Intermediate Hamiltonians for a spiked oscillator

In the continuum in three dimensions, H = −∇² + V(r) (ħ = 1, mass ½), with V(r) = r² + 10/r³. Bound the lowest level E with ℓ = 0 and with ℓ = 1, by splitting off a solvable harmonic Hamiltonian H₀ and projecting the rest on N functions. Errors, in brackets, are relative to the kinetic energy.

Bounds are rounded outwards (lower ones down, upper ones up). Errors come from the printed numbers.

Write H = H₀ + W with W > 0. By Cauchy–Schwarz, W ≥ Σ|i⟩(B⁻¹)ᵢⱼ⟨j| for any N functions, where Bᵢⱼ = ⟨i|1/W|j⟩. Bazley takes H₀'s lowest eigenstates, so the levels are bounded below by those of an N×N matrix, but capped at the first level of H₀ that is left out. Ritz's upper bound uses ⟨i|W|j⟩ in place of B⁻¹. Integrals and eigenvalues are enclosed in interval arithmetic, and errors are measured from the middle of a validated node count's interval. The tables give that matrix's lowest eigenvalue, the cap, and the resulting bounds.

For ℓ = 0, 7.24569 < E < 7.24570, with a kinetic energy near 1.20, and the next level is between 11.5603 and 11.5604, with a kinetic energy near 3.30. The base potential r² leaves W = 10/r³. H₀'s levels begin 3, 7 and 11, and its first two reduced radial functions are r e^(−r²/2) and (1 − 2r²/3)r e^(−r²/2). In the first, ⟨1/W⟩ = 0.4/√π ≈ 0.225676, whose inverse 4.43113 replaces a ⟨W⟩ that diverges. For N = 2, with normalized functions, B ≈ [[0.2256758, −0.2763953], [−0.2763953, 0.7898654]] and B⁻¹ ≈ [[7.75449, 2.71351], [2.71351, 2.21557]].
N | matrix's lowest | cap | lower | Ritz | lower, next level
1 | 7.431 | 7 | 7.00 (20%) | infinite | 7.00 (138%)
2 | 7.1645 | 11 | 7.164 (6.8%) | not tried | 11.00 (17%)
3 | 7.2012 | 15 | 7.201 (3.7%) | not tried | 11.31 (7.6%)
4 | 7.2205 | 19 | 7.220 (2.1%) | not tried | 11.43 (4.0%)
6 | 7.23666 | 27 | 7.2366 (0.76%) | not tried | 11.518 (1.3%)
The cap sets the lower bound on E at N = 1.

Lowering the base to r² − 6 makes W more nearly constant, but lowers the caps. In its lowest state, ⟨1/W⟩ ≈ 0.0720334, whose inverse 13.8824 replaces a ⟨W⟩ that diverges. For N = 2, with normalized functions, B ≈ [[0.07203343, −0.03757194], [−0.03757194, 0.1048629]] and B⁻¹ ≈ [[17.07313, 6.117232], [6.117232, 11.72804]].
N | matrix's lowest | cap | lower | Ritz | lower, next level
1 | 10.882 | 1 | 1.00 (520%) | infinite | 1.0 (320%)
2 | 7.246493 | 5 | 5.00 (187%) | not tried | 5.00 (199%)
3 | 7.23743 | 9 | 7.2374 (0.69%) | not tried | 9.00 (78%)
4 | 7.23929 | 13 | 7.2392 (0.54%) | not tried | 11.539 (0.65%)
6 | 7.24292 | 21 | 7.2429 (0.23%) | not tried | 11.549 (0.34%)
The cap sets the lower bound on E at N = 1 and 2.
The lowered base gives the better lower bound on E at N = 3, 4 and 6.

For ℓ = 1, 7.846457 < E < 7.846458, with a kinetic energy near 1.76, and the next level is between 12.11667 and 12.11668, with a kinetic energy near 3.81. With the base r², H₀'s levels begin 5, 9 and 13, and its first two reduced radial functions are r²e^(−r²/2) and (1 − 2r²/5)r²e^(−r²/2). In the first, ⟨1/W⟩ = 0.8/√π ≈ 0.451352, whose inverse 2.21557 replaces ⟨W⟩ = 40/(3√π) ≈ 7.52253. For N = 2, with normalized functions, B ≈ [[0.451352, −0.428190], [−0.428190, 1.12838]] and B⁻¹ ≈ [[3.46182, 1.31367], [1.31367, 1.38473]].
N | matrix's lowest | cap | lower | Ritz | lower, next level
1 | 7.216 | 9 | 7.21 (36%) | 12.53 (266%) | 9.00 (82%)
2 | 7.7954 | 13 | 7.795 (2.9%) | 7.859 (0.71%) | 11.05 (28%)
3 | 7.83969 | 17 | 7.8396 (0.39%) | 7.8488 (0.13%) | 12.032 (2.2%)
4 | 7.84509 | 21 | 7.8450 (0.083%) | 7.8487 (0.13%) | 12.105 (0.31%)
6 | 7.845839 | 29 | 7.84583 (0.036%) | 7.8482 (0.099%) | 12.1143 (0.062%)

Lowering the base to r² − 6 makes W more nearly constant, but lowers the caps. In its lowest state, ⟨1/W⟩ ≈ 0.10271079, whose inverse 9.73608 replaces ⟨W⟩ = 6 + 40/(3√π) ≈ 13.5225. For N = 2, with normalized functions, B ≈ [[0.1027107936, −0.03046422818], [−0.03046422818, 0.1164108129]] and B⁻¹ ≈ [[10.555379, 2.7622989], [2.7622989, 9.3131495]].
N | matrix's lowest | cap | lower | Ritz | lower, next level
1 | 8.736 | 3 | 3.00 (275%) | 12.53 (266%) | 3.00 (239%)
2 | 7.846932 | 7 | 7.00 (48%) | 7.859 (0.71%) | 7.00 (134%)
3 | 7.8458098 | 11 | 7.84580 (0.037%) | 7.8488 (0.13%) | 11.00 (29%)
4 | 7.846041 | 15 | 7.84604 (0.024%) | 7.8487 (0.13%) | 12.1150 (0.044%)
6 | 7.846062 | 23 | 7.84606 (0.023%) | 7.8482 (0.099%) | 12.1152 (0.039%)
The cap sets the lower bound on E at N = 1 and 2.
The lowered base gives the better lower bound on E at N = 3, 4 and 6.